Weighted clusters for the spin-1 Heisenberg model on a bond-depleted body-centred cubic lattice, J = (1, 0.4, 0.5)

Spins 1 sit on an infinite body-centred cubic lattice with 1/3 of its bonds removed. Its 3D cell has three sites (A1, A2, B), and A2(1,1,0) is A2 shifted by (1,1,0) cells. Each cell's eight bonds form three symmetry classes:
class 1, J₁ = 1: A1–A2, A1–A2(1,1,0) (making chains)
class 2, J₂ = 0.4: A1–B, A1–B(1,−1,0), A2–B(0,0,−1), A2–B(1,−1,−1) (making one-dimensional strands)
class 3, J₃ = 0.5: A1–A2(1,0,0), A1–A2(0,1,0) (making chains)
H = Σ J Sᵢ·Sⱼ counts each bond once, with ħ = 1. Bound the ground-state energy per site, e.

Bounds are rounded outwards (lower ones down, upper ones up). Gaps and percentages come from the printed numbers.

Let c₁, c₂, c₃ be the means of ⟨S·S⟩ over each class. Then e = (2/3)c₁ + (8/15)c₂ + (1/3)c₃. Adding angular momenta shows 2c₁ + 2c₂ ≥ −5 on a four-arm star (A1, A2, B, A2(1,1,0), B(1,−1,0)), 2c₁ + 2c₃ ≥ −5 on a four-arm star (A1, A2, A2(1,0,0), A2(0,1,0), A2(1,1,0)) and 2c₁ + 2c₂ + 2c₃ ≥ −7 on a six-arm star (A1, A2, B, A2(1,0,0), A2(0,1,0), A2(1,1,0), B(1,−1,0)). Multiplying by 1/6, 1/15 and 0.1 and summing gives e ≥ −1.8667.

Any state bounds e from above. These repeat a unit along the given cell vectors, perhaps with commuting or disjoint gates on top, so that interval arithmetic can evaluate them on the infinite lattice.
optimized unit | repeated by | e ≤
six unentangled spins | (1,1,−2) (1,0,0) (0,1,0) | −1.5333
six spins with 16 commuting gates exp(−iθSᶻSᶻ), one a bond, in local axes | (1,1,−2) (1,0,0) (0,1,0) | −1.6909
one 6-site cluster | (1,1,−2) (1,0,0) (0,1,0) | −1.6000
one 6-site cluster joined by two 3-site gates | (1,1,−2) (1,0,0) (0,1,0) | −1.6628

For Anderson's cluster bound, spread one cell's total couplings, 2 for c₁, 1.6 for c₂ and 1 for c₃, over the matching terms in a cluster, to make an operator W. Averaged over its symmetry copies, ⟨W⟩ = 3e in the ground state, so e ≥ λ/3 for its lowest eigenvalue λ. The weights can be tuned, and other terms added with weights that cancel over equivalent places, since neither changes that average. These are five of 34 clusters tried with tuned weights, each the best trade-off of bound and simplicity in its size range, except IV, picked as a weaker contrast:
I, a class-2 bond with four of its eight neighbours: A1, B, A2(0,1,0), A1(−1,1,0), A2, A2(1,1,0)
II, A1 with its six neighbours: A1, A2, A2(1,1,0), A2(1,0,0), A2(0,1,0), B, B(1,−1,0)
III, A1 with its six neighbours and one further site: A1, B, B(1,−1,0), A2(0,0,1), A2, A2(1,1,0), A2(1,0,0), A2(0,1,0)
IV, a square with four of its 14 neighbours: A1, B, A1(−1,1,0), A2(0,1,0), A1(−1,0,0), A1(0,1,0), A2(0,0,1), A2(−1,1,1)
V, A1 with its six neighbours and three further sites: A1, B, B(1,−1,0), A2(0,0,1), A2, A2(1,1,0), A2(1,0,0), A2(0,1,0), A1(1,−1,0), A1(−1,1,0)

The table has certified lower bounds on e, with the number of free weights in brackets. The gap is from a row's best bound to the best trial state's energy, relative to that energy's magnitude, 1.6909.
cluster | sites | bonds by class | equal weights | tuned weights | added pair terms | added four-site terms | gap | seconds
I | 6 | 2+2+2 | −2.0047 | −1.9279 (2) | −1.9279 (4) | −1.9279 (5) | 14% | 0.2
II | 7 | 2+2+2 | −1.8071 | none free | none free | none free | 6.9% | <0.1
III | 8 | 2+4+2 | −1.8830 | −1.8071 (1) | −1.8071 (2) | none free | 6.9% | 0.6
IV | 8 | 2+4+2 | −1.9323 | −1.9317 (1) | −1.9317 (4) | −1.9317 (7) | 14% | 0.5
V | 10 | 2+6+4 | −1.9653 | −1.8061 (3) | −1.8054 (8) | not run | 6.8% | 12
On V, tuned weights close 58% of the gap from −1.9653 and added pair terms 0.26%. The 7 sites of II beat the 8 of IV by 0.1246.

Number the sites of II from 1 to 7. Equal weights put 1 for c₁ on 1–2, 1–3; 0.8 for c₂ on 1–6, 1–7; 0.5 for c₃ on 1–4, 1–5. For total Sᶻ = 3, 4, 5, 6, 7, W's lowest levels are −5.4211, −5.4211, −5.4211, −0.8294, 4.6000, and no other sector goes below the least of them. Interval Cholesky factorization proves W ≥ −5.4211, so e ≥ −1.8071.

The best lower bound is the table's entry for V with added pair terms, whose certificate isn't printed. So −1.8054 ≤ e ≤ −1.6909, which is 0.1576 to 0.2721 below the unentangled state's −1.5333. Quantum Monte Carlo on 1152 sites at temperature 1/20 gives an uncertified −1.7123 ± 0.0006, 81% of the way from the lower bound to the upper.
uncertified mean | optimum of cluster V | best trial state | difference × coefficient in e
c₁ | −1.2507 | −1.1723 | 0.0523
c₂ | −1.1657 | −1.0716 | 0.0502
c₃ | −1.0494 | −1.0137 | 0.0119
The last column adds up to 0.1144, which differs from cluster V's gap of 0.1145 owing to rounding.

Retuning cluster III, without added terms, at other values of J₂ gives these bounds, beside its uncertified means:
J₂ | e ≥ | c₁ | c₂ | c₃
−0.2 | −1.5375 | −1.36 | 0.98 | −1.11
0 | −1.2771 | −1.39 | 0.12 | −1.06
0.2 | −1.5134 | −1.33 | −1.02 | −1.07
0.6 | −2.1289 | −1.20 | −1.24 | −1.01
0.8 | −2.4652 | −1.16 | −1.28 | −0.98
1.2 | −3.1636 | −1.08 | −1.33 | −0.92
Used as a trial state at another J₂, the original ground state has energy e + ((4/3)c₂)(J₂ − 0.4), which can't be below that row's bound. Since e ≤ −1.6909, J₂ = 1.2 gives c₂ ≥ (−3.1636 + 1.6909)/(16/15) ≥ −1.381 and J₂ = 0 gives c₂ ≤ (−1.2771 + 1.6909)/(−8/15) ≤ −0.775.